Random pinning in a harmonic dice lattice: the zero-point energy

Atoms of mass 1 (A) and 1/2 (B) on the infinite dice lattice (a triangular array of A sites, with a B site in every triangle joined to its corners) have one displacement x each. An A site (1/3 of all) has 6 neighbours, and a B site has 3 neighbours. A bond costs ½K(x_i − x_j)², with K = 1, and each A site has a tether 2x². Independently, with probability 3/4, each tether has its stiffness multiplied by 16.
Bound the quantum ground-state energy per atom, e, with ħ = 1.

Bounds and ranges, including those in percent, are rounded outwards (lower ends down, upper ends up). Gaps and other percentages come from the printed bounds.

Let ξ = 1 or 16 be the factor on a tether's stiffness, so that ξ_k = ⟨ξᵏ⟩ = 49/4, 769/4, 12289/4, 196609/4, 3145729/4. With D the force-constant matrix in mass-weighted coordinates, e = ½ tr √D per atom. This is 1.317393 to 1.317394 if every ξ = 1, and 2.206353 to 2.206354 if every ξ = 16. It is jointly concave in the ξ's and, as a trace norm, jointly convex in their square roots. By Jensen's inequality, the uniform crystal with ξ = 49/4 gives e ≤ 2.0469, and that with ξ = 169/16 = ⟨√ξ⟩² gives e ≥ 1.9678. Raising one ξ lowers D^(−1/2), and with it the slope of e in any other, so e is also concave in the probability. Two pure domains thus give e ≥ 1/4 × 1.317393 + 3/4 × 2.206353 ≥ 1.9841.

At most μ₀ = 1 mode per atom can have ω > 0. The moments μ_k = tr Dᵏ per atom are sums over closed walks on the atoms. Staying has the weight (6 + 4ξ)/m on A and 3/m on B, and stepping along a bond −K/m. Using one tether j times brings a factor ξ_j:
μ₁ = 6 + (4/3)ξ₁ = 67/3
μ₂ = 44 + 16ξ₁ + (16/3)ξ₂ = 3796/3
μ₃ = 360 + 192ξ₁ + 96ξ₂ + (64/3)ξ₃ = 260128/3
μ₄ = 3184 + 2304ξ₁ + 1408ξ₂ + 512ξ₃ + (256/3)ξ₄ = 18208240/3
μ₅ = 29856 + 27520ξ₁ + 19200ξ₂ + 8960ξ₃ + 2560ξ₄ + (1024/3)ξ₅ = 1277552512/3

Now 2e sums ω over the modes, and μ_k sums ω²ᵏ. By Hölder's inequality, e ≤ ½√(μ₀μ₁) ≤ 2.3630 and e ≥ ½√(μ₁³/μ₂) ≥ 1.4835. Polynomials that are nonnegative for ω ≥ 0 and have no odd power beyond ω, summed over the modes, do better:
(ω − 3)²(ω − 8)²(ω² + 22ω + 145) = ω⁶ − 170ω⁴ + 13465ω² − 63888ω + 83520 ≥ 0, so 127776e ≤ 83520μ₀ + 13465μ₁ − 170μ₂ + μ₃, or e ≤ 2.0023.
ω(ω − 3)²(ω − 8)²(145ω³ + 3190ω² + 23929ω + 63888) = 145ω⁸ − 21746ω⁶ + 1037665ω⁴ − 19949760ω² + 36799488ω ≥ 0, so 73598976e ≥ 19949760μ₁ − 1037665μ₂ + 21746μ₃ − 145μ₄, or e ≥ 1.8759.

Such polynomials with n double roots need the moments up to μ_2n, and the best roots are Gauss nodes. The moments are exact, from an expansion in the fluctuations of ξ with the listed number of terms.
n | μ_2n/μ_(2n−1) | terms | e ≥ | e ≤ | gap/upper bound | seconds from n − 1 to n
2 | 70.0 | 39 | 1.958 | 1.991 | 1.7% | 0.002
3 | 70.2 | 96 | 1.98181 | 1.98469 | 0.15% | 0.003
4 | 70.2 | 219 | 1.98311 | 1.98457 | 0.074% | 0.005
5 | 70.2 | 486 | 1.984203 | 1.984353 | 0.0076% | 0.006
6 | 70.2 | 1035 | 1.984316 | 1.984345 | 0.0015% | 0.01
8 | 70.2 | 4491 | 1.984341 | 1.984343 | 0.00010% | 0.04
In all, 1.984341 ≤ e ≤ 1.984343.

The random mixture lies 0.011% to 0.012% above two pure domains. At other probabilities, with n = 15:
probability | μ₁ | μ₂ | e ≥ | e ≤ | excess over domains
0.1 | 28/3 | 676/3 | 1.406408 | 1.406409 | 0.008% to 0.009%
0.25 | 37/3 | 1396/3 | 1.539877 | 1.539878 | 0.015% to 0.016%
0.5 | 52/3 | 2596/3 | 1.762188 | 1.762189 | 0.017% to 0.018%
0.9 | 76/3 | 4516/3 | 2.117565 | 2.117566 | 0.005% to 0.006%